Freezing one spin at a time: a lower bound for an open chain of 16 sites in the Hubbard model

The 16 sites have one orbital each, and the 15 bonds are 1–2–…–16. The Hamiltonian is H = −t Σ hᵢⱼ + U Σ nᵢ↑nᵢ↓, where hᵢⱼ = Σσ (c†ᵢσ cⱼσ + h.c.) hops along a bond. Here t = 1 and U = 2, so energies are in units of t.

We bound E₀, the lowest energy of this finite lattice model with 14 electrons, from below using only 16×16 matrices.

Bounds are rounded outwards (lower ones down, upper ones up), unless marked “about”. Gaps and percentages come from the printed numbers.

The one-electron levels are ±1.9659, ±1.8649, ±1.7004, ±1.4780, ±1.2053, ±0.8915, ±0.5473 and ±0.1845, so 14 free electrons close a shell below a gap of 0.3628. Minimizing the one-body part and the interaction separately gives about −19.31. From above, the best determinant found, which breaks spin symmetry with |n↑ − n↓| up to 0.39, gives −13.178 and a matrix-product state of bond dimension 200 gives E₀ ≤ −14.240, a correlation energy of 1.062.

Every multiplet has a state with seven electrons of each spin. Write H = H↑ + H↓, where H↑ has the up spins' one-body terms and half of the interaction. The down electrons don't move in H↑ (a Falicov–Kimball model), so its minimum is found by freezing them on seven sites, raising those by 1, and filling the lowest seven levels. H↓ has the same minimum. There are 11,440 patterns, in 5,720 symmetry classes, and all were bounded in interval arithmetic in 0.4 s. These are the lowest eight and the highest two. A bond is cut if just one of its ends holds a frozen electron.

frozen on | equivalent patterns | bonds cut | moving electrons there | energy ≥
{1, 3, 5, 7, 12, 14, 16} | 2 | 12 | 1.70 | −7.4613
{1, 3, 5, 8, 12, 14, 16} | 2 | 12 | 1.70 | −7.4496
{1, 3, 5, 8, 10, 14, 16} | 2 | 12 | 1.68 | −7.4490
{1, 3, 5, 7, 10, 14, 16} | 2 | 12 | 1.70 | −7.4474
{1, 3, 5, 7, 9, 14, 16} | 2 | 12 | 1.70 | −7.4435
{1, 3, 5, 8, 10, 12, 16} | 2 | 12 | 1.69 | −7.4389
{1, 3, 5, 7, 10, 12, 16} | 2 | 12 | 1.70 | −7.4380
{1, 3, 5, 9, 11, 14, 16} | 2 | 12 | 1.68 | −7.4326
{3, 4, 8, 9, 10, 11, 12} | 2 | 4 | 2.37 | −6.9296
{3, 4, 5, 6, 7, 13, 14} | 2 | 4 | 2.37 | −6.9294

With {1, 3, 5, 7, 12, 14, 16} frozen, the filled levels are −1.780, −1.451, −1.339, −1.119, −0.871, −0.566 and −0.335, and the next is 0.256. Before rounding, the filled levels add up to the table's first energy, so E₀ ≥ 2×(−7.4613) = −14.9226. That closes 87% of the distance from −19.31 to the upper bound and leaves 64% of the correlation energy.

Nothing yet makes the frozen and the moving electrons share one density, as the two spins do at Sᶻ = 0 in any multiplet. Adding Σ wᵢ(nᵢ↑ − nᵢ↓) to H↑ and subtracting it from H↓ leaves H unchanged, and keeps the halves mirror images. A moving electron now pays wᵢ and a frozen one −wᵢ. The table gives mean densities per spin and site for the pattern above, each rounded on its own, and tuned values of w, with w₁ = 0.

equivalent sites | frozen | moving | trial state | w
1, 16 | 1 | 0.20 | 0.43 | 0
2, 15 | 0 | 0.68 | 0.47 | 0.08
3, 14 | 1 | 0.25 | 0.41 | 0.01
4, 13 | 0 | 0.67 | 0.45 | 0.06
5, 12 | 1 | 0.26 | 0.41 | 0.04
6, 11 | 0 | 0.58 | 0.45 | 0.05
7, 10 | 1/2 | 0.37 | 0.43 | 0.04
8, 9 | 0 | 0.49 | 0.44 | 0.03

lowest patterns now | bonds cut | filled levels' sum ≥ | Σw over the pattern | energy ≥
{1, 3, 4, 6, 10, 12, 15} | 11 | −7.0241 | 0.28 | −7.3041
{1, 3, 4, 6, 8, 10, 15} | 11 | −7.0335 | 0.27 | −7.3035
{1, 2, 4, 6, 10, 12, 15} | 11 | −6.9518 | 0.35 | −7.3018
{1, 2, 4, 6, 10, 13, 15} | 11 | −6.9310 | 0.37 | −7.3010
{1, 3, 4, 6, 8, 13, 15} | 11 | −7.0108 | 0.29 | −7.3008
{1, 2, 4, 6, 11, 13, 15} | 11 | −6.9205 | 0.38 | −7.3005

So E₀ ≥ 2×(−7.3041) = −14.6082, and the gap shrinks by 46%, to 35% of the correlation energy. For other U and electron numbers N the same steps give:

U | N | a lowest pattern at w = 0 | bonds cut | E₀ ≥ | with tuned w | E₀ ≤ (determinant)
−4 | 14 | {2, 4, 6, 8, 11, 13, 15} | 14 | −37.876 | −37.585 | −34.685
0.5 | 14 | {1, 3, 5, 7, 12, 14, 16} | 12 | −18.000 | −17.882 | −17.764
4 | 14 | {1, 3, 5, 6, 8, 14, 16} | 10 | −12.266 | −11.864 | −8.712
8 | 14 | {1, 3, 4, 6, 10, 14, 16} | 10 | −9.679 | −9.344 | −5.606
16 | 14 | {1, 3, 4, 6, 7, 9, 16} | 8 | −7.937 | −7.735 | −4.410
2 | 8 | {1, 2, 15, 16} | 2 | −13.228 | −12.838 | −11.959
2 | 10 | {1, 4, 7, 13, 16} | 8 | −14.709 | −14.351 | −13.245
2 | 12 | {1, 3, 6, 11, 14, 16} | 10 | −15.217 | −14.911 | −13.671
2 | 16 | {1, 3, 5, 7, 9, 11, 13, 15} | 15 | −13.787 | −13.787 | −11.865
2 | 18 | {2, 4, 6, 7, 8, 9, 11, 13, 15} | 12 | −10.923 | −10.609 | −9.178
2 | 20 | {2, 4, 5, 7, 8, 9, 10, 12, 13, 15} | 10 | −7.217 | −6.911 | −5.671